A Schur complement for a lattice exciton on an open chain of three sites

The bonds ⟨ij⟩ are 1–2, 2–3. An electron hops with amplitude −t and a hole with −t′. They have energy U on the same site and V on bonded sites. Enclose the lowest eigenvalue E₀ for
  (a) t = 2; t′ = 1; U = −3; V = −2
  (b) t = 2; t′ = 1; U = −4; V = −2

Bounds, including intermediate ones, are rounded outwards (lower ones down, upper ones up). Percentages come from the rounded numbers as printed.

(a) Let ψ depend on the particles' sites, in the order named. No off-diagonal element is positive, so by Perron–Frobenius some ground state is nonnegative and has every symmetry. Up to the site permutation (1 3), the amplitudes (with their weights) are ψ₁ on [1,1] (2), ψ₂ on [1,2] (2), ψ₃ on [1,3] (2), ψ₄ on [2,1] (2), ψ₅ on [2,2] (1). The weight w counts the configurations that share an amplitude. H is symmetric for the squared norm Σ wψ², and ⟨H⟩ = Σ wψ(Hψ)/Σ wψ². On the amplitudes, H acts as
  (Hψ)₁ = −3ψ₁ − ψ₂ − 2ψ₄
  (Hψ)₂ = −ψ₁ − 2ψ₂ − ψ₃ − 2ψ₅
  (Hψ)₃ = −ψ₂ − 2ψ₄
  (Hψ)₄ = −2ψ₁ − 2ψ₃ − 2ψ₄ − ψ₅
  (Hψ)₅ = −4ψ₂ − 2ψ₄ − 3ψ₅

Single out ψ₁, which has the lowest diagonal entry. Call its index a, and write Hₐₖ for the coefficient of ψₖ in (Hψ)ₐ. The block Q of the other amplitudes has no positive off-diagonal element. So for any positive vector u, it exceeds the diagonal matrix of the ratios dₖ = (Qu)ₖ/uₖ by a sum of squares. Eliminating those amplitudes then proves H ≥ E, if E is below every dₖ and Σₖ HₐₖHₖₐ/(dₖ − E) ≤ Hₐₐ − E. With u = (23, 10, 21, 38) the ratios are −132/23, −13/2, −100/21, −124/19, and E = −6.53 passes:
  1/(−132/23 + 6.53) + 4/(−100/21 + 6.53) ≤ 3.5268 ≤ −3 + 6.53 = 3.53.

For an upper bound, ψ = (7, 9, 4, 8, 14) has Hψ = (−46, −57, −25, −52, −94) and ⟨H⟩ = (−644 − 1026 − 200 − 832 − 1316)/(98 + 162 + 32 + 128 + 196) = −287/44 ≤ −6.5227. Ignoring the degeneracy H₁₁ = H₅₅, second-order perturbation theory, Hₐₐ − Σₖ HₐₖHₖₐ/(Hₖₖ − Hₐₐ), gives −3 − 1 − 4 = −8, provably too low.

Hence −6.53 ≤ E₀ ≤ −6.5227, a gap of 0.21% of the trial energy's depth below the best unsymmetrized configuration (at −3). Numerically (uncertified) E₀ ≈ −6.52680, so the upper bound has 56% of the slack.

(b) Now
  (Hψ)₁ = −4ψ₁ − ψ₂ − 2ψ₄
  (Hψ)₂ = −ψ₁ − 2ψ₂ − ψ₃ − 2ψ₅
  (Hψ)₃ = −ψ₂ − 2ψ₄
  (Hψ)₄ = −2ψ₁ − 2ψ₃ − 2ψ₄ − ψ₅
  (Hψ)₅ = −4ψ₂ − 2ψ₄ − 4ψ₅

Single out ψ₁. With u = (10, 4, 9, 19) the ratios are −31/5, −7, −5, −134/19, and E = −7.08 passes:
  1/(−31/5 + 7.08) + 4/(−5 + 7.08) ≤ 3.0595 ≤ −4 + 7.08 = 3.08.

For an upper bound, ψ = (7, 8, 3, 7, 15) has Hψ = (−50, −56, −22, −49, −106) and ⟨H⟩ = (−700 − 896 − 132 − 686 − 1590)/(98 + 128 + 18 + 98 + 225) = −572/81 ≤ −7.0617. Ignoring the degeneracy H₁₁ = H₅₅, second-order perturbation theory gives −4 − 1/2 − 2 = −6.5, provably too high.

Hence −7.08 ≤ E₀ ≤ −7.0617, a gap of 0.60% of the trial energy's depth below the best unsymmetrized configuration (at −4). Numerically E₀ ≈ −7.0625, so the lower bound has 96% of the slack.